Spin conditions in density-matrix bounds: SeF⁺ at 2.9 Å, (6e, 5o)

The bond is stretched from 1.68 to 2.9 Å. H is the Coulomb Hamiltonian of 6 electrons in the 5 natural orbitals of a CASSCF/cc-pVDZ solution, averaged equally over ³A₂ and ¹A₂, with 18 inner orbitals (9 a₁, 1 a₂, 4 b₁, 4 b₂) kept full. This finite model is defined by its integrals in double precision, and its lower bounds say nothing about the continuum.

Orbitals (C2v labels; main atomic weights):
1 (a₁): mainly s (σ); F 2s 54%, Se 4s 46%
2 (a₁): σ; F 2p 51%, Se 4p 49%
3 (b₁), 4 (b₂): Se 4pπ
5 (a₁): σ*; Se 4p 51%, F 2p 49%

The determinant Φ with occupations |22110⟩ and unpaired spins up lies at −2498.6410 hartree. E is H's lowest triplet eigenvalue, in millihartree (mEh) from there, and −E will be called the correlation energy. How much does each way of imposing the spin tighten the lower bound, and can the bounds order the triplet and the singlet of this H?

Energy bounds are rounded outwards (lower ones down, upper ones up). The gaps and percentages that follow come from the printed numbers, and are rounded up where marked ≤.

⟨H⟩ is linear in the one- and two-electron density matrices (the moments), so its minimum under conditions that every state obeys is a lower bound, here certified in interval arithmetic. The minimizing moments are called the optimum. With annihilators a, occupations n = a†a and their total N, ⟨B†B⟩ ≥ 0 for any linear combination B of monomials aa (D), a†a† (Q) or a†a (G). For aaa (T1) or a†aa (T2), the three-electron terms cancel in ⟨B†B + BB†⟩ ≥ 0. T2′ is ⟨B†B + CC†⟩ ≥ 0, where C is of type a†aa and B adds single annihilators to it.

Full CI (12 ³A₂ functions) gives a state Ψ with the leading weights |22110⟩ 0.457, |21111⟩ 0.282, |20112⟩ 0.261 and occupations 2.000, 1.196, 1.000, 1.000, 0.804. With such a weight, Φ may lie well above the Hartree–Fock determinant, which would make relative gaps look smaller. Ψ proves E ≤ −211.960 and is numerically exact, so a lower bound's gap to that is its own slack. The lowest singlet (¹A₁, led by |22200⟩ 0.321, |22020⟩ 0.321) is at most −135.603 and the lowest quintet (⁵A₂, led by |21111⟩ 1.00) is at most −206.4.

With only ⟨X(N − 6)⟩ = 0, for X = 1 or a†a, every spin is admitted. ⟨X(S_z − 1)⟩ = 0 admits every S ≥ 1. ⟨S²⟩ = 2 on spin-averaged moments admits mixtures, such as 2/3 singlet and 1/3 quintet (2/3×0 + 1/3×6 = 2). Those trial states give 2/3×(−135.603) + 1/3×(−206.4) ≈ −159.2, which is above E, so this mixture does no harm. One can also fix ⟨S²⟩ together with any S_z of the triplet. In the top component, S_z = 1, which is Ψ's and has 4 ↑ and 2 ↓ electrons, ⟨S₋S₊⟩ = 2 − 1×2 = 0, so ⟨XS₊⟩ = 0 as well.

Lower bounds on E, with gaps over the correlation energy:
imposed | moments | DQG | DQG+T1 | DQG+T1+T2′ | seconds | ⟨S²⟩ at DQG
no spin | 76 | −214.16 (1.0%) | −212.594 (0.30%) | −211.961 (≤ 0.00048%) | 0.1/0.2/0.4 | 1.88
S², averaged | 76 | −214.15 (1.0%) | −212.022 (0.029%) | −211.961 (≤ 0.00048%) | 0.1/0.2/0.4 | 2.00
S_z = 1 alone | 165 | −211.961 (≤ 0.00048%) | −211.961 (≤ 0.00048%) | −211.961 (≤ 0.00048%) | 0.2/0.3/0.7 | 2.00
S², S_z = 0 | 165 | −214.12 (1.0%) | −211.978 (0.0085%) | −211.961 (≤ 0.00048%) | 0.2/0.2/0.5 | 2.00
S², S_z = 1, S₊ | 165 | −211.961 (≤ 0.00048%) | −211.961 (≤ 0.00048%) | −211.961 (≤ 0.00048%) | 0.1/0.2/0.6 | 2.00

The top component closes 99.95% of the averaged DQG gap.

With averaged moments, the DQG optimum violates T1, for example on orbitals 2 [σ], 3 [Se 4pπ] and 5 [σ*]. Take B₁ = a₅↓a₅↑a₃↑ and B₂ = a₅↑a₃↓a₂↑ (braces are anticommutators).
rounded mean of | averaged Ψ | DQG
{B₁†, B₁} = n₃↑n₅↑n₅↓ + (1−n₃↑)(1−n₅↑)(1−n₅↓) = 1 − n₃↑ − n₅↑ − n₅↓ + n₃↑n₅↑ + n₃↑n₅↓ + n₅↑n₅↓ | 0.359 | 0.495
{B₂†, B₂} = n₂↑n₃↓n₅↑ + (1−n₂↑)(1−n₃↓)(1−n₅↑) | 0.141 | 0.005
{B₁†, B₂} = −[n₅↑ + (1−n₅↑)]a†₃↑a†₅↓a₃↓a₂↑ = −a†₃↑a†₅↓a₃↓a₂↑ | −0.210 | −0.163
In the last column the cross term's size exceeds the Cauchy–Schwarz limit √(0.495×0.005) = 0.050. For B = B₁ + 2B₂, ⟨B†B + BB†⟩ = 0.495 + 4×0.005 − 4×0.163 = −0.137, against 0.083 in the averaged Ψ.

With averaged moments, the DQG optimum violates T2, for example on orbitals 2 [σ], 3 [Se 4pπ] and 5 [σ*]. Take B₁ = a†₃↓a₅↓a₅↑ and B₂ = a†₃↑a₅↑a₂↑.
rounded mean of | averaged Ψ | DQG
{B₁†, B₁} = (1−n₃↓)n₅↑n₅↓ + n₃↓(1−n₅↑)(1−n₅↓) = n₃↓ − n₃↓n₅↑ − n₃↓n₅↓ + n₅↑n₅↓ | 0.359 | 0.494
{B₂†, B₂} = n₂↑(1−n₃↑)n₅↑ + (1−n₂↑)n₃↑(1−n₅↑) | 0.141 | 0.005
{B₁†, B₂} = −[n₅↑ + (1−n₅↑)]a†₃↑a†₅↓a₃↓a₂↑ = −a†₃↑a†₅↓a₃↓a₂↑ | −0.210 | −0.163
In the last column the cross term's size exceeds the Cauchy–Schwarz limit √(0.494×0.005) = 0.050. For B = B₁ + 2B₂, ⟨B†B + BB†⟩ = 0.494 + 4×0.005 − 4×0.163 = −0.138, against 0.083 in the averaged Ψ.

The singlet is bounded with averaged moments and ⟨S²⟩ = 0. With the top component's bounds and the two trial energies, that encloses its height above the triplet.
conditions | singlet ≥ | at least | at most
DQG | −135.606 | −135.606 − (−211.960) = 76.354 | −135.603 − (−211.961) = 76.358
DQG+T1 | −135.604 | −135.604 − (−211.960) = 76.356 | −135.603 − (−211.961) = 76.358
DQG+T1+T2′ | −135.604 | −135.604 − (−211.960) = 76.356 | −135.603 − (−211.961) = 76.358
DQG proves that the triplet is the lower of the two in these orbitals, and the last rung pins the splitting to a width of 0.002, or 0.0026% of the trial energies' difference.